Raising a lower bound a few Pauli strings at a time: four C–C σ bonds and one C–H σ bond of spiropentane

Spiropentane (C₅H₈, SMILES C1CC12CC2, with its heavy atoms numbered from the left). Bond lengths in Å: C2–C3, C3–C4, C1–C3, C3–C5 1.48; C1–H6 1.08. We keep 10 electrons in 10 localized RHF/6-31G orbitals, and freeze the other 28. Filled in the mean field: 1 = σ(C1–C3), 2 = σ(C2–C3), 3 = σ(C3–C4), 4 = σ(C3–C5), 5 = σ(C1–H6). Empty: 6 = σ*(C1–C3), 7 = σ*(C2–C3), 8 = σ*(C3–C4), 9 = σ*(C3–C5), 10 = σ*(C1–H6).

We keep only the states in which each of the orbital pairs (1, 6), (2, 7), (3, 8), (4, 9) and (5, 10) holds one up and one down electron. Each electron is then a qubit, which is 0 in the first orbital of its pair and 1 in the second. Qubits 1, 2, 3, 4 and 5 are the pairs' up electrons, and 6, 7, 8, 9 and 10 their down electrons. Leaving out states can only raise the energy, so a lower bound for these qubits is not one for the whole active space. In Pauli strings, with rounded coefficients in millihartree and without its constant or any very small terms, H is defined as the average of this sum and its image under the exchange of qubits 1 ↔ 6, 2 ↔ 7, 3 ↔ 8, 4 ↔ 9 and 5 ↔ 10:
−37 X1 − 900 Z1 − 45 X2 − 897 Z2 + 46 X3 − 897 Z3 + 46 X4 − 900 Z4 + 13 X5 − 886 Z5 + 82 X1X2 + 8 X1Z2 − 3 Y1Y2 + 8 Z1X2 − 55 X1X3 + 5 X1Z3 + 3 Y1Y3 − 5 Z1X3 − 55 X1X4 + 5 X1Z4 + 3 Y1Y4 − 5 Z1X4 + 50 X1X5 − 4 X1Z5 − 6 Z1X5 + 152 X1X6 + 13 Z1Z6 + 111 X1X7 + 10 X1Z7 + 10 Z1X7 + 2 Z1Z7 − 83 X1X8 + 8 X1Z8 − 8 Z1X8 + 3 Z1Z8 − 83 X1X9 + 8 X1Z9 − 8 Z1X9 + 3 Z1Z9 − 55 X2X3 + 5 X2Z3 + 3 Y2Y3 − 5 Z2X3 − 55 X2X4 + 5 X2Z4 + 3 Y2Y4 − 5 Z2X4 − 2 X2X5 + 152 X2X7 + 13 Z2Z7 − 83 X2X8 + 8 X2Z8 − 8 Z2X8 + 3 Z2Z8 − 83 X2X9 + 8 X2Z9 − 8 Z2X9 + 3 Z2Z9 + 82 X3X4 − 8 X3Z4 − 3 Y3Y4 − 8 Z3X4 + 18 X3X5 + 152 X3X8 + 13 Z3Z8 + 111 X3X9 − 10 X3Z9 − 10 Z3X9 + 2 Z3Z9 + 22 X4X5 − 3 Z4X5 + 2 Z4Z5 + 152 X4X9 + 13 Z4Z9 + 79 X1X10 − 4 X1Z10 − 10 Z1X10 + 17 X3X10 + 21 X4X10 − 4 Z4X10 + 158 X5X10 + 11 X5Z10 + 13 Z5Z10

E₀ is the lowest eigenvalue of this H. Its energy is linear in the moments, the expectation values of Pauli strings. As H is real, we can take the state to be real, so that strings with an odd number of Y's have moment zero. We also average the state over the exchange, so that a string and its image have the same moment. Minimizing ⟨H⟩ over all values of the moments that meet a chosen set of necessary conditions is a semidefinite program, and gives a lower bound (the moment or sum-of-squares hierarchy, or bootstrap).

The conditions that we impose are:
- Box bounds: every moment is within ±1.
- The square O†O has ⟨O†O⟩ ≥ 0 for every real combination O of the operators in a chosen basis, so that their moment matrix ⟨A†B⟩ is positive semidefinite. The basis can hold 1 and any string on one or two qubits, times i if it has an odd number of Y's. Products follow from X² = Y² = Z² = 1, XY = iZ, YZ = iX and ZX = iY. A moment enters the program when it first appears in H or in a condition, so a larger basis can bring new unknowns. So we test a candidate on the known part of its matrix, leaving out the operators whose products with it are new moments.

This H is small enough to diagonalize, so we do that first. To make a trial state, we take the main kets of the exact lowest state, and optimize and round their amplitudes. This trial state, which we don't normalize, gives an upper bound. Its kets give the qubits in order, with Z = 1 on 0 and Z = −1 on 1.
ψ = 100|0000000000⟩ − 9|0000100001⟩ − 8|1000010000⟩ − 8|0100001000⟩ − 8|0010000100⟩ − 8|0001000010⟩ − 2|0100010000⟩ + 2|0010010000⟩ + 2|0001010000⟩ − 2|0000110000⟩ − 2|1000001000⟩ + 2|0010001000⟩ + 2|0001001000⟩ + 2|1000000100⟩ + 2|0100000100⟩ − 2|0001000100⟩ + 2|1000000010⟩ + 2|0100000010⟩ − 2|0010000010⟩ − 2|1000000001⟩ − |1100000000⟩ − |0011000000⟩ − |0000011000⟩ + |1100011000⟩ + |0110001100⟩ + |0101001010⟩ − |0000000110⟩ + |0011000110⟩ + |1000110001⟩ + |0100101001⟩ + |0010100101⟩ + |0001100011⟩
Its energy is U ≈ −4474.740, and its correlation energy, counted from its first ket, is 78. By the gap we mean U minus the lower bound, and by a gain or loss a rise or fall of the lower bound. We also use E₀ to judge our progress and decide when to stop.

We start with these operators in the basis:
Basis: 1
The bound is then −6899.

At each step we look for single operators or small groups that would rule out the current minimizer, and shortlist them, mainly by cheap estimates that use ψ. We try each candidate by solving again, and keep the one that raises the bound most per operator. Those that we show or work through are picked afterwards: the winner, and a sample that favours large gains and violations. Choices are made before rounding, and ties or very near ties are broken arbitrarily. Gains, losses and computed bounds follow from the rounded gaps, so a very small gain or loss shows as zero. Moments, matrix entries, weights and other diagnostics are each rounded from unrounded values, so they can disagree in the last digits, or show as zero when small. Numbers are computed in floating point unless they are called proved. Proved bounds are rounded outwards, and the windows between them come from the printed numbers, as do percentages. By the minimizer we mean the optimal moments, taken near their analytic centre if they aren't unique.

The dual solution is a certificate: it writes ⟨H⟩ as the bound plus nonnegative terms, such as weighted squares. A term's slack is its value in ψ, so the slacks add up to the gap and show where the bound, or ψ, falls short. In a tight certificate, an operator's square can therefore have a large weight only if the operator nearly annihilates ψ. A certificate's split into squares isn't unique, so squares that we quote in different places can come from different splits.

Step 1. The gap is 2424. We try 25 candidates, and show 4.
Terms with most slack, taking at most one from each block: 158(1 + ⟨X5X10⟩) has 130; 152(1 + ⟨X1X6⟩) has 128.
The off-diagonal moments that lower the minimizer's energy most, relative to ψ, are ⟨X5X10⟩ = −1 (−0.18 in ψ; coefficient 158 in ⟨H⟩, counting every term with this moment), ⟨X1X6⟩ = −1 (−0.16 in ψ; coefficient 152 in ⟨H⟩), ⟨X3X8⟩ = −1 (−0.16 in ψ; coefficient 152 in ⟨H⟩) and ⟨X4X9⟩ = −1 (−0.16 in ψ; coefficient 152 in ⟨H⟩).
Gains from some candidates: X1, X3 and X9 → 202; X1, X4 and X8 → 202; X1, X1X4 and X1X8 → 202; Z8, X2Z8 and Z4Z8 → 30.
A larger group can help where its members can't. So when progress is slow, we may also add many of a block's operators at once, and repeatedly drop those that the certificate needs least. Of the groups along the way that are small enough for one step (never over 14) and keep over 15% of the gain that the pruning starts with, we take the one that gains most per operator. Blocks that lack fewer than four operators are left out. A dash means that the operators added gain too little to be worth pruning, or that pruning left no such group. The pruning starts from only 40 of the missing operators.
missing operators | group left by pruning | its gain | per operator
435 | Z1, X3, X5, X6, X8, X9, X10, X1X4, X1X6, X1X7 | 1022 | 102
We keep Z1, X3, X5, X6, X8, X9, X10, X1X4, X1X6 and X1X7.

In tables, O combines the new operators, and perhaps some already in the basis, so that its square has a negative average at the minimizer.

Steps 2 and 3, showing only what we keep:
step | gap | add | O | ⟨O†O⟩ | in ψ | gain
2 | 1402 | X7 | Z1 + X7 − 1 | −3.0 | 1.0 | 208
3 | 1194 | iY5 | X5 + 0.7 iY5 + 0.7 X10 | −0.75 | 0.35 | 144

Step 4. The gap is 1050. We try 29 candidates, and show 7.
Terms with most slack: the square of X3 + 0.72 X8 + 0.58 X9 − 0.43 X7 + … with weight 103 has 194; 152(1 + ⟨X4X9⟩) has 128; 152(1 + ⟨X2X7⟩) has 128.
(a) The minimizer has ⟨X2X8⟩ = 0.94 (0.04 in ψ; coefficient −83 in ⟨H⟩) and ⟨Z3⟩ = 1. For O = X3 + 0.7 iY3 − 0.7 X7,
⟨O†O⟩ = 1.98 − 1.4⟨Z3⟩ − 1.4⟨X2X8⟩ = 1.98 − 1.40 − 1.32 = −0.74, against 0.55 in ψ.
Adding iY3 would bring in the new moment ⟨Y3Y5⟩, and constrain ⟨Z3⟩, whose box-bound term has slack 14. It gains 133.
(b) The minimizer has ⟨Z1X4⟩ = 1 (0.00 in ψ; coefficient −5 in ⟨H⟩), ⟨X4⟩ = −0.94 (0.00 in ψ; coefficient 46 in ⟨H⟩) and ⟨Z1⟩ = 0.98. For O = Z1 − X4 − 1,
⟨O†O⟩ = 3 − 2⟨Z1X4⟩ − 2⟨Z1⟩ + 2⟨X4⟩ = 3.00 − 2.00 − 1.96 − 1.88 = −2.84, against 1.0 in ψ.
Adding X4 would constrain ⟨X4X9⟩ and ⟨Z1X4⟩, whose box-bound terms have slack 128 + 5 = 133. It gains 121.
Gains from other candidates: Z6 → 64; Z7 → 51; Z9 → 60; X4X7 → 19; X7Z9 → 23.
We keep iY3. To see why iY3 and X3 go together, note that iY3|0000000000⟩ = −X3|0000000000⟩. So this ket of ψ is annihilated by iY3 + X3. Its square averages to 0.031 in ψ, against 1.0 for iY3 alone. The new certificate has iY3 in the square of X3 + 0.99 iY3 + 0.17 X8 + 0.12 X9 + …, with weight 451.

Step 5. The gap is 917. We try 29 candidates, and show 10.
(a) The minimizer has ⟨X4X9⟩ = −1 (−0.16 in ψ; coefficient 152 in ⟨H⟩), ⟨X2X9⟩ = 0.85 (0.04 in ψ; coefficient −83 in ⟨H⟩), ⟨X3X4⟩ = −0.83 (−0.01 in ψ; coefficient 82 in ⟨H⟩), ⟨X2X4⟩ = 0.35, ⟨X2X8⟩ = 0.11 and ⟨X3X9⟩ = 0.04. For O = X4 − 0.7 X7 + 0.7 X9 + 0.5 X3,
⟨O†O⟩ = 2.23 − 1.4⟨X2X9⟩ + 1.4⟨X4X9⟩ + ⟨X3X4⟩ − 0.98⟨X2X4⟩ − 0.7⟨X2X8⟩ + 0.7⟨X3X9⟩ = 2.23 (diagonal) − 3.81 (cross terms) = −1.58, against 1.9 in ψ.
Adding X4 would constrain ⟨X4X9⟩ and ⟨Z1X4⟩, whose box-bound terms have slack 128 + 5 = 133. It gains 158.
(b) The minimizer has ⟨X1X3⟩ = 0.69 (−0.01 in ψ; coefficient −55 in ⟨H⟩) and ⟨Z1⟩ = 0.98. For O = X6 + 0.8 iY6 − 0.6 X8,
⟨O†O⟩ = 2 − 1.6⟨Z1⟩ − 1.2⟨X1X3⟩ = 2.00 − 1.57 − 0.83 = −0.40, against 0.43 in ψ.
Adding iY6 would bring in the new moments ⟨Y1Y8⟩ and ⟨Y1Y10⟩. It gains 52.
Gains from other candidates: X1 → 80; Z3 → 34; Z4 → 57; Z7 → 47; Z9 → 45; Z1Z6 → 29; iX1Y7 → 53; X3Z8 → 26.
We keep X4.

Step 6. The gap is 759. We try 29 candidates, and show 9.
Terms with most slack: the square of X4 + 0.78 X9 − 0.58 X6 − 0.53 X7 + … with weight 87 has 175; 152(1 + ⟨X2X7⟩) has 128.
(a) The minimizer has ⟨Z1Z7⟩ = −1 (0.97 in ψ), ⟨Z1⟩ = 0.99 and ⟨Z2⟩ = 1. For O = Z1 + Z7 − 1,
⟨O†O⟩ = 3 + 2⟨Z1Z7⟩ − 2⟨Z1⟩ − 2⟨Z2⟩ = 3.00 − 2.00 − 1.98 − 2.00 = −2.98, against 1.0 in ψ.
Adding Z7 would bring in 4 new moments, and constrain ⟨Z2⟩, ⟨X1Z2⟩, ⟨Z2X8⟩, ⟨Z2X9⟩ and 3 more, whose box-bound terms have slack 14 + 8 + 8 + 8 + 14 = 52. It gains 45.
(b) The minimizer has ⟨X4X9⟩ = −0.98 (−0.16 in ψ; coefficient 152 in ⟨H⟩) and ⟨Z4⟩ = 1. For O = X9 + 0.7 X4 + 0.7 iY9,
⟨O†O⟩ = 1.98 + 1.4⟨X4X9⟩ − 1.4⟨Z4⟩ = 1.98 − 1.37 − 1.40 = −0.79, against 0.38 in ψ.
Adding iY9 would bring in the new moments ⟨Y3Y9⟩ and ⟨Y4Y10⟩, and constrain ⟨Z4⟩, whose box-bound term has slack 14. It gains 111.
Gains from other candidates: X1 → 40; Z3 → 36; Z9 → 44; X1Z8 → 19; Z4X5 → 7; X4Z7 → 24; Z4X9 → 81.
We keep iY9. Note that iY9|0000000000⟩ = −X9|0000000000⟩. So this ket of ψ is annihilated by iY9 + X9. Its square averages to 0.031 in ψ, against 1.0 for iY9 alone. The new certificate has iY9 in the square of X9 + 0.99 iY9 + 0.17 X4 − 0.06 X7 + …, with weight 455.

Step 7. The gap is 648. We try 30 candidates, and show 10.
(a) The minimizer has ⟨Z3X4⟩ = 1 (0.00 in ψ; coefficient −8 in ⟨H⟩), ⟨X1Z8⟩ = −1 (0.00 in ψ; coefficient 8 in ⟨H⟩), ⟨X2Z8⟩ = −1 (0.00 in ψ; coefficient 8 in ⟨H⟩), ⟨X1X2⟩ = −0.23, ⟨X1X9⟩ = 0.43 and ⟨X2X9⟩ = 0.50. For O = Z3 − 0.8 X4 + 0.7 X6 + 0.7 X7,
⟨O†O⟩ = 2.62 − 1.6⟨Z3X4⟩ + 1.4⟨X1Z8⟩ + 1.4⟨X2Z8⟩ − 1.12⟨X1X9⟩ − 1.12⟨X2X9⟩ + 0.98⟨X1X2⟩ = 2.62 (diagonal) − 5.67 (cross terms) = −3.05, against 2.5 in ψ.
Adding Z3 would bring in 7 new moments, and constrain ⟨Z3X9⟩, ⟨X1Z8⟩, ⟨X2Z8⟩ and ⟨Z3X4⟩, whose box-bound terms have slack 10 + 8 + 8 + 8 = 34. It gains 37.
(b) The minimizer has ⟨Z1X2⟩ = −1 (0.00 in ψ; coefficient 8 in ⟨H⟩), ⟨X2⟩ = 0.41 (0.00 in ψ; coefficient −45 in ⟨H⟩) and ⟨Z1⟩ = 0.99. For O = Z1 + 0.8 X2 − 0.8,
⟨O†O⟩ = 2.28 + 1.6⟨Z1X2⟩ − 1.6⟨Z1⟩ − 1.28⟨X2⟩ = 2.28 − 1.60 − 1.58 − 0.52 = −1.42, against 0.71 in ψ.
Adding X2 would bring in the new moments ⟨X1X2X4⟩ and ⟨X1X2X7⟩, and constrain ⟨X2X7⟩ and ⟨Z1X2⟩, whose box-bound terms have slack 128 + 8 = 136. It gains 73.
Gains from other candidates: Z4 → 43; Z4 and Z9 → 87; Z6 → 38; Z7 → 43; Z9 → 42; Z1Z6 → 26; X3Z8 → 26; X5Z10 → 36.
We keep X2. The new certificate has X2 in the square of X2 + 0.99 X7 + 0.49 X6 − 0.18 X9 + …, with weight 77, and its cross terms with X2 supply −27 of the coefficient −83 of ⟨X2X9⟩ in ⟨H⟩.

Step 8. The gap is 575. We try 30 candidates, and show 8.
(a) The minimizer has ⟨Z4Z9⟩ = −1 (1.00 in ψ) and ⟨Z4⟩ = 0.99. For O = X9 + iY9 − Z4X9,
⟨O†O⟩ = 3 − 4⟨Z4⟩ + 2⟨Z4Z9⟩ = 3.00 − 3.96 − 2.00 = −2.96, against 1.1 in ψ.
Adding Z4X9 would bring in 11 new moments, and constrain ⟨Z4Z9⟩, whose box-bound term has slack 26. It gains 25.
(b) The minimizer has ⟨X1Z2⟩ = −1 (0.00 in ψ; coefficient 8 in ⟨H⟩), ⟨X1⟩ = 0.25 and ⟨Z2⟩ = 1. For O = Z2X7 − 0.8 X7 + 0.8 X1X7,
⟨O†O⟩ = 2.28 − 1.6⟨Z2⟩ + 1.6⟨X1Z2⟩ − 1.28⟨X1⟩ = 2.28 − 1.60 − 1.60 − 0.32 = −1.24, against 0.70 in ψ.
Adding Z2X7 would bring in 11 new moments, and constrain ⟨Z2⟩ and ⟨X1Z2⟩, whose box-bound terms have slack 14 + 8 = 22. It gains 120.
Gains from other candidates: Z4 → 46; iY7 and Z2X7 → 181; Z9 → 48; Z1Z6 → 29; X1Z7 → 20; iY3Z8 → 25.
We keep Z2X7. Note that Z2X7|0000000000⟩ = X7|0000000000⟩. So this ket of ψ is annihilated by Z2X7 − X7. Its square averages to 0.031 in ψ, against 1.0 for Z2X7 alone. The new certificate has Z2X7 in the square of X7 − 0.99 Z2X7 + 0.15 X2 − 0.009 X1X7, with weight 453, and its cross terms with Z2X7 supply all of the coefficient 8 of ⟨X1Z2⟩ in ⟨H⟩.

Step 9. The gap is 455. We try 29 candidates, and show 6.
Terms with most slack: the square of X6 − 0.68 X4 + 0.58 X7 − 0.45 X8 + … with weight 56 has 107; 13(1 + ⟨Z5Z10⟩) has 26.
Off the diagonal, the energy is lowered most by ⟨X1X9⟩ = 0.65 (0.04 in ψ; coefficient −83 in ⟨H⟩), ⟨X1X2⟩ = −0.44 (−0.01 in ψ; coefficient 82 in ⟨H⟩), ⟨X1X3⟩ = 0.39 (−0.01 in ψ; coefficient −55 in ⟨H⟩) and ⟨X1X5⟩ = −0.40 (0.01 in ψ; coefficient 50 in ⟨H⟩).
add | O | ⟨O†O⟩ | in ψ | gain
Z3 | Z3 + 0.8 X6 − 0.7 X4 + 0.6 X7 | −2.9 | 2.4 | 41
Z3, Z8 | Z3 + Z8 − 0.9 X4 + 0.9 X6 | −6.6 | 5.5 | 79
Z4 | Z4 + 0.7 X2 + 0.7 X7 − 0.7 | −2.6 | 0.94 | 48
iY7 | X7 + iY7 − Z2X7 | −3.0 | 1.1 | 61
Z9 | Z9 + 0.8 Z1 + 0.5 X2 − 0.9 | −3.2 | 1.1 | 50
iY5Z10 | X5 + iY5 − iY5Z10 | −2.9 | 1.1 | 26
We keep iY7. Note that iY7|0000000000⟩ = −X7|0000000000⟩. So this ket of ψ is annihilated by iY7 + X7. Its square averages to 0.031 in ψ, against 1.0 for iY7 alone. The new certificate has iY7 in the square of X7 + 0.97 iY7 + 0.17 X2 + 0.08 X6 + …, with weight 426.

Step 10. The gap is 394. We try 29 candidates, and show 8.
add | O | ⟨O†O⟩ | in ψ | gain
X1 | X9 + 0.8 iY9 − 0.6 X1 | −0.47 | 0.38 | 87
iY6 | iY6 + 0.6 X6 − 0.6 iY7 + 0.6 iY9 | −1.5 | 0.86 | 75
Z6 | Z1 + Z6 − 1 | −2.9 | 1.1 | 29
Z8 | Z1 + Z8 − 1 | −2.9 | 1.0 | 41
Z9 | Z9 + 0.9 Z1 + 0.5 X2 − 0.8 | −3.2 | 1.5 | 48
X1Z3 | X1Z3 − 0.9 X1X4 + 0.9 X1X6 | −2.2 | 2.6 | 24
Z1Z6 | Z1 − Z1Z6 − 1 | −2.9 | 1.1 | 26
X5Z10 | X5 + iY5 − X5Z10 | −3.0 | 1.1 | 35
We keep X1.

Step 11. The gap is 307. We try 29 candidates, and show 8.
Off the diagonal, the energy is lowered most by ⟨X5Z10⟩ = −1 (0.00 in ψ; coefficient 11 in ⟨H⟩), ⟨X3Z9⟩ = 1 (0.00 in ψ; coefficient −10 in ⟨H⟩) and ⟨Z3X9⟩ = 1 (0.00 in ψ; coefficient −10 in ⟨H⟩).
add | O | ⟨O†O⟩ | in ψ | gain
Z4 | Z4 + 0.5 X1 + 0.5 X2 + 0.5 X6 + 0.5 X7 | −2.3 | 1.8 | 49
iY6 | iY6 + 0.6 X6 − 0.6 iY7 + 0.6 iY9 | −1.5 | 0.86 | 11
Z8 | Z1 + Z8 − 1 | −2.9 | 1.0 | 48
Z9 | Z1 + Z9 − 1 | −2.9 | 1.0 | 55
X1Z9 | X1Z9 + 0.6 X1X6 + 0.6 X1X7 + 0.6 | −1.7 | 1.9 | 17
Z4X7 | X7 + iY7 − Z4X7 | −2.9 | 1.0 | 17
X5Z10 | X5 + iY5 − X5Z10 | −2.9 | 1.1 | 36
X7Z9 | X7 − Z2X7 − X7Z9 | −2.9 | 1.0 | 17
We keep Z9. Note that Z9|0000000000⟩ = |0000000000⟩. So this ket of ψ is annihilated by Z9 − 1. Its square averages to 0.031 in ψ, against 1.0 for Z9 alone. The new certificate has Z9 in the square of Z9 − 0.37 X9 − 0.18 X3 − 1.04 + …, with weight 28, and its cross terms with Z9 supply all of the coefficient −10 of ⟨X3Z9⟩ in ⟨H⟩.

Step 12. The gap is 251.9. We try 29 candidates, and show 7.
Terms with most slack: 13(1 + ⟨Z5Z10⟩) has 26; 13(1 + ⟨Z3Z8⟩) has 26.
add | O | ⟨O†O⟩ | in ψ | gain
Z3 | Z3 + Z9 − 1 | −2.9 | 1.0 | 46.4
Z3, Z8 | Z3 + Z8 + 0.8 X2 + 0.8 X7 | −5.3 | 5.1 | 78.9
Z4 | Z4 + Z9 − 1 | −2.9 | 1.1 | 26.9
Z6 | Z1 + Z6 − 1 | −2.9 | 1.1 | 27.4
Z8 | Z1 + Z8 − 1 | −2.9 | 1.0 | 47.7
iZ2Y9 | X9 + iY9 − iZ2Y9 | −2.9 | 1.0 | 14.0
X5Z10 | X5 + iY5 − X5Z10 | −2.9 | 1.1 | 35.8
We keep Z8.

Steps 13 to 20, showing only what we keep:
step | gap | add | O | ⟨O†O⟩ | in ψ | gain
13 | 204.2 | Z2 | Z2 + Z9 − 1 | −2.9 | 1.0 | 39.1
14 | 165.1 | X5Z10 | X5 + iY5 − X5Z10 | −2.9 | 1.1 | 35.8
15 | 129.3 | Z3 | Z3 + Z9 − 1 | −2.9 | 1.0 | 31.2
16 | 98.1 | Z6 | Z1 + Z6 − 1 | −2.9 | 1.1 | 30.5
17 | 67.6 | Z4 | Z4 + Z9 − 1 | −2.9 | 1.1 | 26.8
18 | 40.8 | iY6 | iY6 + 0.6 X6 − 0.6 iY7 + 0.6 iY9 | −1.5 | 0.86 | 12.6
19 | 28.17 | Z10 | Z9 + Z10 − 1 | −2.9 | 1.0 | 11.89
20 | 16.28 | iY8 | iY8 + 0.6 iY6 + 0.6 X8 − 0.6 iY9 | −1.5 | 0.86 | 9.56

With 29 operators added, the bound is −4481.46 and the gap is 6.72. We stop here to keep the program small.

To see which of the first 18 choices still matter, we take each out of the final basis in turn:
operators | gain when added | loss if removed now
Z1, X3, X5, X6, X8, X9, X10, X1X4, X1X6, X1X7 | 1022 | 1561
X7 | 208 | 234.1
iY5 | 144 | 28.8
iY3 | 133 | 0.13
X4 | 158 | 149.5
iY9 | 111 | 142.8
X2 | 73 | 145.3
Z2X7 | 120 | 26.3
iY7 | 61 | 41.4
X1 | 87 | 26.6
Z9 | 55 | 35.8
Z8 | 47.7 | 31.9
Z2 | 39.1 | 43.4
X5Z10 | 35.8 | 26.0
Z3 | 31.2 | 25.8
Z6 | 30.5 | 30.6
Z4 | 26.8 | 26.7
iY6 | 12.6 | 15.36

A cheaper search takes the candidate with the highest score per operator at each step, without trying the others. Let −v be the lowest eigenvalue that the candidate's block would have at the minimizer, and s the average in ψ of that eigenvector's square. From the same start, each score picks up to 13 operators, and stops sooner if it finds no candidate that fits. These are its picks, and the gap after each:
By the violation v: X1, X2 and X3 → 2240; X4 → 2051; X7 → 1738; Z3 → 1708; Z6 → 1671; Z4 → 1636; X10 → 1577; X6 → 1287; Z7 → 1241; Z1 → 1192; Z9 → 1149.
By the relative violation v/(v + s): Z1 and Z8 → 2418; X2 → 2386; Z9 → 2364; Z6 → 2318; Z3 → 2278; Z4 → 2242; X8 → 2164; Z1Z3 → 2164; Z2X8 → 2078; X1X8 → 1980; X8Z9 → 1958; iY8 → 1933.
By their product v²/(v + s): X2, X2Z4 and X2Z6 → 2388; X2X7 → 2342; X2X3 → 2191; X2X6 → 1966; X2X4 → 1657; X2X10 → 1621; X2X8 → 1446; X2X5 → 1297; iY2 → 1265; X2Z8 → 1226; X2X9 → 1095.
The search above, which also added many operators at once and pruned them, left 917 after 13 operators.

The sum-of-squares certificate for the conditions that we chose, rounded to rational numbers and verified in exact arithmetic, proves E₀ ≥ −4481.46. These are some of its main squares:
weight | operator | slack
445 | X7 + 0.9 iY7 + 0.17 X2 − 0.08 Z2X7 + … | 0.7
441 | X5 + 0.96 iY5 + 0.18 X10 + 0.08 X6 + … | 0.4
425 | X9 + 0.98 iY9 + 0.18 X4 + 0.09 X3 + … | 0.9
415 | X6 + 0.99 iY6 + 0.16 X1 − 0.06 X3 + … | 0.9
217 | X3 + 0.96 iY3 + 0.33 X8 + 0.16 iY8 + … | 0.4
197 | iY8 + 0.99 X8 − 0.17 iY3 + 0.05 X4 + … | 0.3

With the trial state, we have proved −4481.46 ≤ E₀ ≤ −4474.74, a window of 6.72, or 8.6% of ψ's correlation energy. Our earlier diagonalization gave E₀ ≈ −4477.61, so the lower bound is off by 3.85 and the upper by 2.87.